Density-matrix bounds for HPN as N–P–H bends, (7e, 7o)

The model geometry is Cs, with these bond lengths in Å: P–N 1.57; P–H 1.46. Angle: H–P–N 100°. From there the angle N–P–H is set to θ = 75°, 90°, 105°, 120°, 135°, 150°, 165° and 180°. At each point H is the Coulomb Hamiltonian of 7 electrons in the 7 natural orbitals of a ²A′ CASSCF/cc-pVDZ solution, with 8 inner orbitals (7 a′, 1 a″) kept full. This finite model is defined by its integrals in double precision, and its lower bounds say nothing about the continuum.

Orbitals at 105° (Cs labels; main atomic weights):
1 (a′): σ(P–N); N 2p 60%, P 3p 32%
2 (a′): σ(P–H); P 3p 56%, H 1s 27%
3 (a″): π(P–N); N 2p 53%, P 3p 46%
4 (a′): on N; N 2p 79%, H 1s 12%
5 (a″): π*(P–N); P 3p 53%, N 2p 46%
6 (a′): σ*(P–N); P 3p 47%, N 2p 24%
7 (a′): σ*(P–H); P 3p 39%, H 1s 34%, non-valence 13%

E(θ) is H's lowest doublet eigenvalue, in millihartree (mEh) from −395.672 hartree. The correlation energy will mean its depth below Φ, the high-spin determinant of these orbitals with most weight in that state. How do the lower bounds hold up along this path, and what do they prove about its shape?

Energy bounds are rounded outwards (lower ones down, upper ones up). The gaps and percentages that follow come from the printed numbers.

⟨H⟩ is linear in the one- and two-electron density matrices (the moments), so its minimum under conditions that every state obeys is a lower bound, here certified in interval arithmetic. The minimizing moments are called the optimum. With annihilators a, occupations n = a†a and their total N, ⟨B†B⟩ ≥ 0 for any linear combination B of monomials aa (D), a†a† (Q) or a†a (G). For aaa (T1) or a†aa (T2), the three-electron terms cancel in ⟨B†B + BB†⟩ ≥ 0. With S_z = S = 1/2, the sum rules are ⟨X(N↑ − 4)⟩ = ⟨X(N↓ − 3)⟩ = ⟨XS₊⟩ = 0 for X = 1 or a†a.

Full CI gives the trial state Ψ (²A′), which is numerically exact, so the gaps below are the lower bounds' own slack.
θ | natural occupations | weight of Φ | correlation energy | E ≤
75° | 1.97 1.96 1.89 1.01 0.11 0.04 0.03 | 0.90 | 103 | −89.296
90° | 1.97 1.96 1.89 1.00 0.11 0.03 0.03 | 0.91 | 104 | −105.519
105° | 1.97 1.97 1.90 1.00 0.10 0.03 0.03 | 0.91 | 108 | −107.556
120° | 1.97 1.96 1.90 1.01 0.10 0.03 0.03 | 0.91 | 117 | −101.718
135° | 1.97 1.95 1.90 1.01 0.10 0.04 0.03 | 0.90 | 129 | −88.944
150° | 1.96 1.94 1.89 1.02 0.11 0.06 0.02 | 0.90 | 137 | −71.182
165° | 1.97 1.92 1.89 1.01 0.11 0.08 0.02 | 0.89 | 143 | −49.390
180° | 1.97 1.88 1.88 1.01 0.12 0.12 0.02 | 0.86 | 153 | −29.205

Lower bounds, with each gap as a share of the correlation energy:
θ | DQ | DQG | DQG+T1 | DQG+T1+T2
75° | −657 (551%) | −97.53 (8.0%) | −92.52 (3.1%) | −89.739 (0.43%)
90° | −693 (565%) | −114.08 (8.2%) | −108.96 (3.3%) | −106.004 (0.47%)
105° | −741 (587%) | −116.72 (8.5%) | −111.55 (3.7%) | −108.117 (0.52%)
120° | −775 (575%) | −112.26 (9.0%) | −106.58 (4.2%) | −102.365 (0.55%)
135° | −799 (550%) | −99.41 (8.1%) | −94.24 (4.1%) | −89.723 (0.60%)
150° | −811 (540%) | −81.27 (7.4%) | −76.84 (4.1%) | −72.139 (0.70%)
165° | −807 (530%) | −59.51 (7.1%) | −55.49 (4.3%) | −50.586 (0.84%)
180° | −815 (514%) | −40.42 (7.3%) | −36.04 (4.5%) | −30.726 (0.99%)
mean seconds | 0.3 | 0.5 | 0.9 | 6.9

Next is the DQG optimum, uncertified. An eigenvalue is the least value of a condition's mean square over B with coefficients of norm 1 (– if above −10⁻⁵).
θ | DQG gap | largest difference from Ψ's occupations | T1 eigenvalue | T2 eigenvalue | gap closed by T1
75° | 8.234 | 0.019 | −0.0078 | −0.012 | 61%
90° | 8.561 | 0.018 | −0.0077 | −0.012 | 60%
105° | 9.164 | 0.018 | −0.0081 | −0.013 | 56%
120° | 10.542 | 0.020 | −0.0078 | −0.012 | 54%
135° | 10.466 | 0.021 | −0.0072 | −0.012 | 49%
150° | 10.088 | 0.021 | −0.0076 | −0.011 | 44%
165° | 10.12 | 0.021 | −0.0082 | −0.012 | 40%
180° | 11.215 | 0.022 | −0.0088 | −0.013 | 39%

At 105°, Ψ has the leading weights |2221000⟩ 0.908, |2201200⟩ 0.033, |1211110⟩ 0.011 (digits are occupations of that point's natural orbitals, in order). The DQG optimum violates T1, for example on orbitals 2 [σ(P–H)], 4 [on N] and 7 [σ*(P–H)]. For B = a₇↓a₄↓a₂↓ (braces are anticommutators), {B†, B} = n₂↓n₄↓n₇↓ + (1−n₂↓)(1−n₄↓)(1−n₇↓) = 1 − n₂↓ − n₄↓ − n₇↓ + n₂↓n₄↓ + n₂↓n₇↓ + n₄↓n₇↓ has the mean 0.001 in Ψ, but −0.003 in that optimum. Alone, this inequality gives E ≥ −116.58, closing 1.5% of the gap.

That optimum also violates T2, for example on orbitals 2 [σ(P–H)], 3 [π(P–N)], 4 [on N], 5 [π*(P–N)] and 7 [σ*(P–H)]. Take B₁ = a†₅↑a₇↑a₄↓ and B₂ = a†₃↑a₇↑a₂↓.
rounded mean of | Ψ | DQG
{B₁†, B₁} = n₄↓(1−n₅↑)n₇↑ + (1−n₄↓)n₅↑(1−n₇↑) = n₅↑ − n₄↓n₅↑ + n₄↓n₇↑ − n₅↑n₇↑ | 0.0491 | 0.0553
{B₂†, B₂} = n₂↓(1−n₃↑)n₇↑ + (1−n₂↓)n₃↑(1−n₇↑) | 0.0080 | 0.0019
{B₁†, B₂} = [n₇↑ + (1−n₇↑)]a†₃↑a†₄↓a₅↑a₂↓ = a†₃↑a†₄↓a₅↑a₂↓ | −0.0138 | −0.0155
In the last column the cross term's size exceeds the Cauchy–Schwarz limit √(0.0553×0.0019) = 0.0103. For B = B₁ + 3B₂, ⟨B†B + BB†⟩ = 0.0553 + 9×0.0019 − 6×0.0155 = −0.0206, against 0.0383 in Ψ. Alone, this 2×2 block gives E ≥ −116.70, closing 0.2% of the gap.

At 180°, where the DQG gap is largest in mEh, Ψ has the leading weights |2221000⟩ 0.859, |2021200⟩ 0.030, |2201020⟩ 0.030. The DQG optimum violates T1, for example on orbitals 1 [σ(P–N)] and 4, 7 [σ*(P–N, P–H)]. For B = a₇↑a₄↑a₁↑, {B†, B} = n₁↑n₄↑n₇↑ + (1−n₁↑)(1−n₄↑)(1−n₇↑) = 1 − n₁↑ − n₄↑ − n₇↑ + n₁↑n₄↑ + n₁↑n₇↑ + n₄↑n₇↑ has the mean 0.001 in Ψ, but −0.002 in that optimum. Alone, this inequality gives E ≥ −40.37, closing 0.4% of the gap.

That optimum also violates T2, for example on orbitals 1 [σ(P–N)] and 4, 7 [σ*(P–N, P–H)]. Take B₁ = a†₄↓a₇↑a₄↑ and B₂ = a†₄↓a₇↑a₁↑.
rounded mean of | Ψ | DQG
{B₁†, B₁} = n₄↑(1−n₄↓)n₇↑ + (1−n₄↑)n₄↓(1−n₇↑) = n₄↓ − n₄↑n₄↓ + n₄↑n₇↑ − n₄↓n₇↑ | 0.0199 | 0.0216
{B₂†, B₂} = n₁↑(1−n₄↓)n₇↑ + (1−n₁↑)n₄↓(1−n₇↑) | 0.0058 | 0.0025
{B₁†, B₂} = [(1−n₄↓)n₇↑ − n₄↓(1−n₇↑)]a†₄↑a₁↑ = −(n₄↓ − n₇↑)a†₄↑a₁↑ | −0.0086 | −0.0106
In the last column the cross term's size exceeds the Cauchy–Schwarz limit √(0.0216×0.0025) = 0.0073. For B = B₁ + 2B₂, ⟨B†B + BB†⟩ = 0.0216 + 4×0.0025 − 4×0.0106 = −0.0108, against 0.0087 in Ψ. Alone, this 2×2 block gives E ≥ −40.37, closing 0.4% of the gap.

One point's lower bound and another's upper bound enclose E(180°) − E(105°), which the trial energies put at 78.351.
conditions | at least | at most | width over that
DQG | −40.42 − (−107.556) = 67.136 | −29.205 − (−116.72) = 87.515 | 26%
DQG+T1 | −36.04 − (−107.556) = 71.516 | −29.205 − (−111.55) = 82.345 | 14%
DQG+T1+T2 | −30.726 − (−107.556) = 76.83 | −29.205 − (−108.117) = 78.912 | 2.7%
DQG+T1+T2 proves that 105° is the lowest of these points in this orbital space, whereas DQG+T1 cannot rule out 90°.